Choosing moments to bound the energy of a seven-site cluster with 10 bonds in the Hubbard model

The seven sites have one orbital each, and the 10 bonds are 1–2–3–4–5, 1–3, 1–6, 1–7, 2–5, 3–6 and 3–7. The Hamiltonian is H = −t Σ hᵢⱼ + U Σ nᵢ↑nᵢ↓, where hᵢⱼ = Σσ (c†ᵢσ cⱼσ + h.c.) hops along a bond. Here t = 1 and U = 12, so energies are in units of t.

E₀ is the lowest energy of this finite lattice model with seven electrons. Which of 11 families of constraints raise a lower bound on it most cheaply?

Bounds are rounded outwards (lower ones down, upper ones up), and in the table of candidates, shares between 1.5% and 2% are rounded down. Unless stated otherwise, gaps and percentages come from the printed numbers.

The one-electron levels are −3.207, −1.191, −0.192, 0, 0.828, 1.383 and 2.380, so seven free electrons leave an open shell, with one in the orbital at 0, at a total of −9.18. With the interaction, the best determinant found gives E₀ ≤ −1.4707, and a Lanczos vector of spin 1/2 over 1225 determinants gives E₀ ≤ −1.8556. Their difference, 0.3849, serves as the correlation energy.

A ground state chosen with total Sᶻ = ½ makes the matrix ⟨A†B⟩ positive semidefinite for A, B in any list of operators, and has ⟨A†(Σnᵢ − 7)⟩ = ⟨A†(Sᶻ − ½)⟩ = 0, so the least ⟨H⟩ under these conditions is a lower bound. The first list has 1, cᵢσ, nᵢ, nᵢ↑nᵢ↓, cᵢ↑cᵢ↓, the spins Sᵢ and their adjoints. Averaging over the symmetry (6↔7) leaves 223 unknown moments, and the bound is −8.9182. No state has the optimal moments found. They make site 3 empty, single and double with probabilities p₀ = 0.000, p₁ = 1.000 and p₂ = 0.000, for which Cauchy–Schwarz limits √(⟨h₁₃⟩² + ⟨h₂₃⟩² + ⟨h₃₄⟩² + ⟨h₃₆⟩² + ⟨h₃₇⟩²) to √(8p₁)(√p₀ + √p₂) = 0.00, yet they have √(0.564² + 0.010² + 1.253² + 0.949² + 0.949²) = 1.92.

At site 2 the equations of motion are
  [c₂↑, H] = −c₁↑ − c₃↑ − c₅↑ + 12n₂↓c₂↑,
  [n₂↓c₂↑, H] = 12n₂↓c₂↑ − (n₂↓c₁↑ − S⁻₂c₁↓ + c†₁↓c₂↑c₂↓) − (n₂↓c₃↑ − S⁻₂c₃↓ + c†₃↓c₂↑c₂↓) − (n₂↓c₅↑ − S⁻₂c₅↓ + c†₅↓c₂↑c₂↓).
They suggest some of these 11 candidates, each taken together with adjoints, spin-rotated images and i ↔ j:
- Hubbard operators: nᵢ↓cᵢ↑ on the 7 sites
- hops: Σσ c†ᵢσ cⱼσ on the 10 bonds
- singlet pairs: cᵢ↑cⱼ↓ − cᵢ↓cⱼ↑ on the 10 bonds
- spin-dressed electrons: Sᶻᵢcⱼ↑ + S⁻ᵢcⱼ↓ on the 10 bonds
- charge-dressed electrons: nᵢcⱼ↑ on the 10 bonds
- pair-dressed holes: c†ⱼ↓cᵢ↑cᵢ↓ on the 10 bonds
- exchange operators: Sᵢ·Sⱼ on the 10 bonds
- spin-dressed Hubbard operators: Sᶻᵢ(nⱼ↓ − ½)cⱼ↑ + S⁻ᵢ(nⱼ↑ − ½)cⱼ↓ on the 10 bonds
- distant spin dressings: Sᶻᵢcₖ↑ + S⁻ᵢcₖ↓ on the 9 pairs i, k two bonds apart
- distant pair dressings: c†ₖ↓cᵢ↑cᵢ↓ on the 9 pairs i, k two bonds apart
- three-site density matrices: ρ ⪰ 0 on the 17 connected triples

Each round tries every candidate left. The table gives the share of the remaining gap that it closes, and in brackets the moments that it adds. Of those that close at least 2% and a third of the round's largest share, the best per added moment is kept. A row ends when its family is kept, and too large means over 3500 moments. We stop after six rounds. Figures for sets whose bounds aren't printed use unrounded values.

candidate | round 1 | round 2 | round 3 | round 4 | round 5 | round 6
Hubbard operators | 88% (94)
hops | 71% (196) | 0% (164) | 1% (126) | 1.7% (94) | 6% (94) | 5% (102)
singlet pairs | 75% (81) | 1% (65) | 0% (65) | 0% (65) | 0% (65) | 0% (65)
spin-dressed electrons | <0.1% (433) | 76% (509)
charge-dressed electrons | 80% (386) | 14% (450) | 7% (691) | 10% (857) | too large | too large
pair-dressed holes | 57% (350) | 5% (454) | 5% (713) | 8% (891) | too large | too large
exchange operators | 0% (127) | 0% (127) | 1% (115) | 0.5% (67) | 5% (30)
spin-dressed Hubbard operators | 0.1% (496) | 52% (509) | 31% (684) | 52% (920)
distant spin dressings | <0.1% (325) | 13% (387) | 73% (707)
distant pair dressings | 9% (274) | 0.3% (362) | 1% (661) | 2% (774) | 3% (1026) | too large
three-site density matrices | 90% (2095) | 62% (2007) | 61% (1674) | 17% (1534) | too large | too large

round | added | moments | largest block | seconds for the kept set | E₀ ≥ | gap/correlation energy
1 | Hubbard operators | 317 | 17 | 0.1 | −2.7210 | 225%
2 | spin-dressed electrons | 826 | 28 | 0.4 | −2.0633 | 54%
3 | distant spin dressings | 1533 | 41 | 2.7 | −1.9123 | 15%
4 | spin-dressed Hubbard operators | 2453 | 57 | 8.8 | −1.8830 | 7.1%
5 | exchange operators | 2483 | 57 | 9.6 | −1.8817 | 6.8%
6 | hops | 2585 | 57 | 11 | −1.8804 | 6.4%

The spin-dressed electrons work together with the Hubbard operators: they raise the bound by under 0.001 in round 1, but by 0.6577 in round 2. Once the Hubbard operators are in, the gain from three-site density matrices falls from 6.334 to 0.539. Leaving one family out of the final set multiplies its gap by 30 (Hubbard operators), 7.7 (spin-dressed electrons), 4.8 (distant spin dressings), 2.2 (spin-dressed Hubbard operators), 1.04 (exchange operators) and 1.05 (hops).

Here are some uncertified moments of the optima found, beside the symmetry-averaged trial state's. Spin correlations are left out where the energy needn't fix them yet.

moment | round 1 | round 2 | round 6 | trial state
⟨n₁⟩ | 1.001 | 1.004 | 1.005 | 1.005
⟨n₂⟩ | 1.000 | 0.997 | 0.997 | 0.997
⟨n₃⟩ | 0.999 | 1.006 | 1.007 | 1.007
⟨n₄⟩ | 0.999 | 1.000 | 1.001 | 1.001
⟨n₅⟩ | 0.999 | 1.000 | 1.000 | 1.000
⟨n₆⟩ | 1.001 | 0.996 | 0.996 | 0.996
⟨n₁↑n₁↓⟩ | 0.036 | 0.028 | 0.026 | 0.026
⟨n₂↑n₂↓⟩ | 0.027 | 0.022 | 0.021 | 0.020
⟨n₃↑n₃↓⟩ | 0.043 | 0.035 | 0.032 | 0.031
⟨n₄↑n₄↓⟩ | 0.019 | 0.020 | 0.018 | 0.018
⟨n₅↑n₅↓⟩ | 0.019 | 0.019 | 0.018 | 0.018
⟨n₆↑n₆↓⟩ | 0.018 | 0.015 | 0.014 | 0.013
⟨h₁₂⟩ | 0.489 | 0.411 | 0.368 | 0.349
⟨h₁₃⟩ | 0.491 | 0.097 | 0.041 | 0.031
⟨h₁₆⟩ | 0.475 | 0.427 | 0.412 | 0.413
⟨h₂₃⟩ | 0.453 | 0.342 | 0.320 | 0.329
⟨h₂₅⟩ | 0.524 | 0.473 | 0.438 | 0.416
⟨h₃₄⟩ | 0.505 | 0.472 | 0.404 | 0.387
⟨h₃₆⟩ | 0.466 | 0.385 | 0.367 | 0.360
⟨S₁·S₂⟩ | – | −0.382 | −0.329 | −0.312
⟨S₁·S₃⟩ | – | 0.146 | 0.195 | 0.202
⟨S₁·S₆⟩ | – | −0.430 | −0.411 | −0.419
⟨S₂·S₃⟩ | – | −0.355 | −0.285 | −0.314
⟨S₂·S₅⟩ | – | −0.478 | −0.437 | −0.411
⟨S₃·S₄⟩ | – | −0.451 | −0.378 | −0.360

With the multipliers checked in interval arithmetic, the families kept give −1.8804 ≤ E₀ ≤ −1.8556. For other values of U, here is the bracket with the first list and Hubbard operators, and the share of it that one more family closes. Families that would need 1800 moments or more in the original model are left out.

U | −8 | −2 | 1 | 2 | 4 | 8 | 16
E₀ ≤ | −28.508 | −13.066 | −7.589 | −6.246 | −4.361 | −2.629 | −1.424
E₀ ≥ | −29.907 | −13.549 | −7.748 | −6.730 | −5.304 | −3.650 | −2.145
hops | 0% | 0% | 0% | 0% | 0% | 0% | 0%
singlet pairs | 0% | 0% | 0% | 0% | 0% | 0.4% | 1%
spin-dressed electrons | 14% | 21% | 67% | 63% | 63% | 72% | 78%
charge-dressed electrons | 34% | 32% | 30% | 18% | 15% | 15% | 12%
pair-dressed holes | 29% | 29% | 22% | 12% | 8% | 6% | 5%
exchange operators | 0% | 0% | 0% | 0% | 0% | 0% | 0%
spin-dressed Hubbard operators | 5% | 7% | 13% | 14% | 17% | 34% | 67%
distant spin dressings | 12% | 21% | 56% | 41% | 26% | 18% | 9%
distant pair dressings | 18% | 26% | 20% | 10% | 3% | 1% | 0.1%